Stretching zero-point energy of 1,1-dichloro-1,3-butadiene

Consider the 9 bonds of 1,1-dichloro-1,3-butadiene (SMILES C=CC=C(Cl)Cl), with the dihedral C–C–C–C near 180°, leaving out all other motion: 1 is C–Cl (1.737 Å, a = 1.76 Å⁻¹); 2 is C–C (1.348 Å, a = 1.86 Å⁻¹); 3 is C–C (1.453 Å, a = 1.82 Å⁻¹); 4 is C–C (1.345 Å, a = 1.84 Å⁻¹); 5 is C–Cl (1.738 Å, a = 1.76 Å⁻¹); 6 is C–H (1.094 Å, a = 1.91 Å⁻¹); 7 is C–H (1.094 Å, a = 1.91 Å⁻¹); 8 is C–H (1.092 Å, a = 1.91 Å⁻¹); 9 is C–H (1.095 Å, a = 1.91 Å⁻¹). With Δrᵢ a bond's extension and aᵢ its Morse parameter, let xᵢ = aᵢΔrᵢ ∈ ℝ, pᵢ = −i∂/∂xᵢ and yᵢ = 1 − exp(−xᵢ). Wilson's kinetic matrix and B3LYP/def2-SVP force constants, rounded and without couplings under 0.4%, give symmetric matrices g and f. In cm⁻¹, H = p·gp + y·fy, with

p·gp = 5.84(p₁² + p₅²) + 9.72p₂² + 9.31p₃² + 9.51p₄² + 66.1(p₆² + p₇² + p₈² + p₉²) − 4.9(p₁p₂ + p₄p₇) − 3.6p₁p₅ − 5.6p₂p₃ − 5.1(p₂p₅ + p₄p₈) − 4.4(p₂p₆ + p₃p₇) − 5.2(p₃p₄ + p₄p₉) − 4.5p₃p₆ − 4.7p₈p₉,
y·fy = 30300y₁² + 66700y₂² + 42400y₃² + 70400y₄² + 29800y₅² + 38400(y₆² + y₇² + y₉²) + 39000y₈² + 6200(y₁y₂ + y₂y₅) − 560y₁y₃ + 590y₁y₄ + 7500y₁y₅ + 7800y₂y₃ − 2500y₂y₄ + 470y₂y₆ − 680y₂y₇ + 8000y₃y₄ + 860y₃y₆ + 800y₃y₇ + 420y₄y₅ + 1000(y₄y₇ + y₄y₉) + 750y₄y₈.

Bound its lowest eigenvalue E. All claims are about this model, not about experiment.

Bounds, including any figure marked "at least", are rounded outwards (lower ones down, upper ones up); within lower bounds, ε and d·η/2 are rounded up. The percentages below come from the printed numbers.

Uncoupled, each bond would be a Morse oscillator with energy √(gᵢᵢfᵢᵢ) − gᵢᵢ/4, in all 419.197 + 802.756 + 625.959 + 815.855 + 415.711 + 1576.660 + 1576.660 + 1589.059 + 1576.660 = 9398.517. Since |2gᵢⱼpᵢpⱼ| ≤ ε(gᵢᵢpᵢ² + gⱼⱼpⱼ²) for ε = |gᵢⱼ|/√(gᵢᵢgⱼⱼ), and likewise for f, paying for the cross terms leaves the shares (0.365, −0.047, 0.248, 0.419, 0.352, 0.822, 0.813, 0.862, 0.86) of the gᵢᵢ and (0.791, 0.756, 0.823, 0.867, 0.8, 0.984, 0.973, 0.992, 0.99) of the fᵢᵢ. With a share that is negative, this way of separating the bonds gives no useful bound.

Completing a square with any vector field F(x) gives p·gp ≥ div F − F·g⁻¹F. Take F = N(y − η) for a matrix N with diagonal d, so that div F = Σdᵢ(1 − yᵢ), and put η = f⁻¹d/2. What remains is a quadratic form, and

E ≥ tr N − d·η/2 whenever f − Nᵀg⁻¹N ⪰ 0.

For N = diag(220.9, 375.2, 317.1, 523, 215.7, 1450.9, 1456.3, 1503.1, 1490.6) that matrix has the pivots 17800, 39400, 27300, 36300, 15600, 3470, 3150, 2990, 2.40, and E ≥ 7552.8 − 58.75. The choice N = √(gf) makes the matrix vanish. Its trace is half the sum of the harmonic frequencies 572.9, 896.5, 1099.0, 1627.6, 1660.6, 3147.9, 3189.5, 3193.0, 3256.6, which before their rounding is at least 9321.81. It has d = (389.22, 772.76, 595.70, 801.07, 384.39, 1591.54, 1591.28, 1604.18, 1591.68) and η = (0.00526, 0.00510, 0.00571, 0.00502, 0.00522, 0.0206, 0.0206, 0.0205, 0.0207), whose unrounded values give d·η/2 ≤ 73.45.

From above, take the product of exp(−bᵢ(1 − mᵢ)xᵢ + bᵢyᵢ), with b = (72.03, 82.84, 67.49, 86.04, 71.43, 24.1, 24.1, 24.29, 24.1) and means ⟨y⟩ = m = (0.0057, 0.00528, 0.00607, 0.00512, 0.0057, 0.0206, 0.0207, 0.0205, 0.0207). Its energy is 4662.74 (kinetic) + 4663.22 (variances) + 74.35 (m·fm). Ritz's method multiplies it by polynomials in y. Each distance below is to the best opposite bound, 9248.36 or 9249.20, relative to the anharmonic correction 73.45.

method | bound | distance | time
N diagonal | ≥ 7494.05 | 2390% | 40 ms
N on bonds that meet (33 entries) | ≥ 9171.0 | 106% | 90 ms
N full (81 entries) | ≥ 9248.36 | 1.1% | 40 ms
degree 0 (1 function) | ≤ 9400.3 | 207% | 90 ms
degree 2 (55 functions) | ≤ 9267.4 | 26% | 80 ms
degree 4 (715 functions) | ≤ 9251.4 | 4.1% | 100 ms
degree 6 (5005 functions) | ≤ 9249.20 | 1.1% | 400 ms

So 9248.36 ≤ E ≤ 9249.20 for 1,1-dichloro-1,3-butadiene, and the uncoupled value is too high by at least 140.

Forcing some entries of N to zero, and maximizing its trace again, shows what the 5 kinds of pair with the largest |NᵢⱼNⱼᵢ| are worth; the loss is the fall in the lower bound. Couplings are relative to the geometric mean of the diagonal, and the correlation of the y's is the Ritz state's.

pairs | bonds | in g | in f | correlation | loss
(2,5) | C–C, C–Cl | −0.338 | 0.070 | −0.205 | 180
(2,3) | C–C, C–C | −0.294 | 0.073 | −0.195 | 140
(1,2) | C–Cl, C–C | −0.325 | 0.069 | −0.198 | 170
(3,4) | C–C, C–C | −0.276 | 0.073 | −0.182 | 140
(1,5) | C–Cl, C–Cl | −0.308 | 0.125 | −0.252 | 110

For other masses, recalculate the full N, and the Ritz value at degree 6 with b and m adapted to the new g. A deuteron on bond 6 makes g₆₆ = 35.61 and 8827.74 ≤ E ≤ 8828.64. A deuteron on bond 7 makes g₇₇ = 35.61 and 8827.85 ≤ E ≤ 8828.72. A deuteron on bond 8 makes g₈₈ = 35.61 and 8826.35 ≤ E ≤ 8827.20. A deuteron on bond 9 makes g₉₉ = 35.61 and 8829.54 ≤ E ≤ 8830.39. In this model deuterium therefore prefers bond 8 (C–H), by at least 0.54 cm⁻¹.

Gaps and ratios use the printed bounds unless stated. Intermediate decimals and uncertified values are each rounded from full precision. The final lower bound is that of the full N, kept to eight decimals.